Gap of a valence-bond solid of spin 3

An infinite chain repeats the sites A, B, of spins 3, 3. H = Σhᵢ has P(4) + 3P(5) + 3P(6) on AB and 3P(4) + 2P(5) + 3P(6) on BA, where P(J) projects two neighbours on total spin J. Bound the bulk gap Δ.

All bounds are rounded outwards (lower ones down, upper ones up). The percentage width comes from the printed bounds, as does the factor after “at least”, which is rounded down.

The ground state Ω has n = 3, 3 spin-½ singlets on AB, BA, which caps J at 3, 3, and is unique by the AKLT argument. With x = Sᵢ·Sᵢ₊₁:
AB: J = 0, 1, 2, 3, 4, 5, 6 has x = −12, −11, −9, −6, −2, 3, 9, so h = (x + 12)(x + 11)(x + 9)(x + 6)(4x² − 70x + 339)/1247400
BA: J = 0, 1, 2, 3, 4, 5, 6 has x = −12, −11, −9, −6, −2, 3, 9, so h = (x + 12)(x + 11)(x + 9)(x + 6)(13x² − 163x + 432)/680400

Upper bounds. The single mode ΣuᵢSᵢᶻΩ is orthogonal to Ω. Sᵢᶻ raises a bond's total spin J by at most 1, so the bond costs K|uᵢ − uᵢ₊₁|², with K the product of the top J's probability, the mean squared matrix element and the first penalty. Correlations are ⟨SᵢᶻSⱼᶻ⟩ = (Sᵢ+1)(Sⱼ+1)/3 times −n/(n+2) for each bond between.
bond | J: probability | squared element | K | −n/(n+2)
AB | 0: 1/7, 1: 12/35, 2: 12/35, 3: 6/35 | 3 → 4: 11/7 | 66/245 | −3/5
BA | 0: 1/7, 1: 12/35, 2: 12/35, 3: 6/35 | 3 → 4: 11/7 | 198/245 | −3/5
For uᵢ = (−1)ⁱ a cell has energy 1056/245 and squared norm 40, so Δ ≤ 132/1225. Optimizing a plane wave that alters Ω's matrix-product tensors on 1, 2 sites (24, 152 parameters, 0.2 s) gives Δ ≤ 0.0796, 0.0502 at a phase per cell of 0. On 1 site, waves with Sᶻ = 0, 1, 2 give 0.0796, 0.0796, 0.248.

On three sites the penalized spins of the two bonds overlap by 6j symbols. The lowest sectors of h₁ + h₂ with several states in which both bonds can be penalized:
sites | total spin | bond spins | overlaps | least nonzero level
ABA | 1 | 4 × 4 | [[3/14]] | 196E² − 784E + 561 = 0, E = (28 − √223)/14
ABA | 2 | 4,5 × 4,5 | [[1/2,1/7], [1/7,1/42]] | 0.6401
ABA | 3 | 4,5,6 × 4,5,6 | [[97/154,17√11/154,3√13/154], [17√11/154,3/28,√143/924], [3√13/154,√143/924,1/924]] | 0.2762
ABA | 4 | 4,5,6 × 4,5,6 | [[9/22,13√429/462,√195/66], [13√429/462,23/84,√55/132], [√195/66,√55/132,1/132]] | 0.05712
ABA | 5 | 4,5,6 × 4,5,6 | [[−23/154,2√11/11,3√10/22], [2√11/11,1/2,√110/66], [3√10/22,√110/66,1/33]] | 0.6578
ABA | 6 | 4,5,6 × 4,5,6 | [[−13/22,1/√22,3√6/11], [1/√22,2/3,2√33/33], [3√6/11,2√33/33,1/11]] | 132E⁴ − 1980E³ + 10631E² − 24077E + 19362 = 0, E = 2.004
BAB has the same least levels as ABA.
Over all sectors, listed or not, the nonzero levels are at least 0.0571 on ABA and BAB. As H² ≥ Σ(hᵢ + hᵢ₊₁)² − Σhᵢ², and h² is at most its largest weight times h, H² ≥ γH holds with γ, set by AB, equal to 0.0571 + 0.0571 − 3, which is not positive.

Lower bounds. Let εₘ be the least nonzero level of m consecutive terms with open ends. Terms more than 1 apart commute, so their products are ≥ 0, and ‖h‖ ≤ 3. Squaring the block and adding its translates, as Knabe did, then gives Δ ≥ (mεₘ − 3)/(m − 1), which no length below makes positive. More flexibly, a semidefinite program makes Σᵢⱼhᵢhⱼ/(m − |i − j|) − γΣhᵢ/m + Y⊗1 − 1⊗Y ≥ 0 on the block, where Y acts on the excited states of m − 1 terms, within each total spin. Over all translates Y cancels and only distant products are missing, so H² ≥ γH and Δ ≥ γ.
m | largest matrix | εₘ ≥ | its total spin and sites | unknowns in Y | γ | seconds
2 | 7 | 0.0571 | 4, ABA | 6 | fails (≈ −1.9) | 0.4
3 | 33 | 0.0508 | 2, BABA | 180 | fails (≈ −0.21) | 0.4
4 | 189 | 0.0533 | 4, ABABA | 5786 | 0.0229 | 55

What mattered at m = 4. Each version of that inequality is limited by a worst block state (uncertified), whose products at distance 0, 1, … add up to about the best γ, in units of its energy. With Y = 0 it has 17, 33, 33, 17% of its energy on successive terms (averaged over degenerate states), whereas Y forces equal shares, on average over where the block starts.
version | % of its energy in the leading parts of h | products by distance | γ
Y = 0 | AB(4): 50, BA(4): 25, BA(5): 12, AB(5): 12, the rest: 1 | 1.878, −2.622, 0.348, 0.008 | none
no products beyond distance 1 | AB(4): 38, BA(4): 26, AB(5): 19, BA(5): 15, the rest: 2 | 2.085, −2.752 | none
full | AB(4): 60, BA(4): 22, BA(5): 9, AB(5): 8, the rest: 1 | 1.6998, −2.0105, 0.3251, 0.0086 | 0.0229

So 0.0229 ≤ Δ ≤ 0.0502, a width of 54% of the upper bound. The bound from the best explicit u above is too high by a factor of at least 2.1.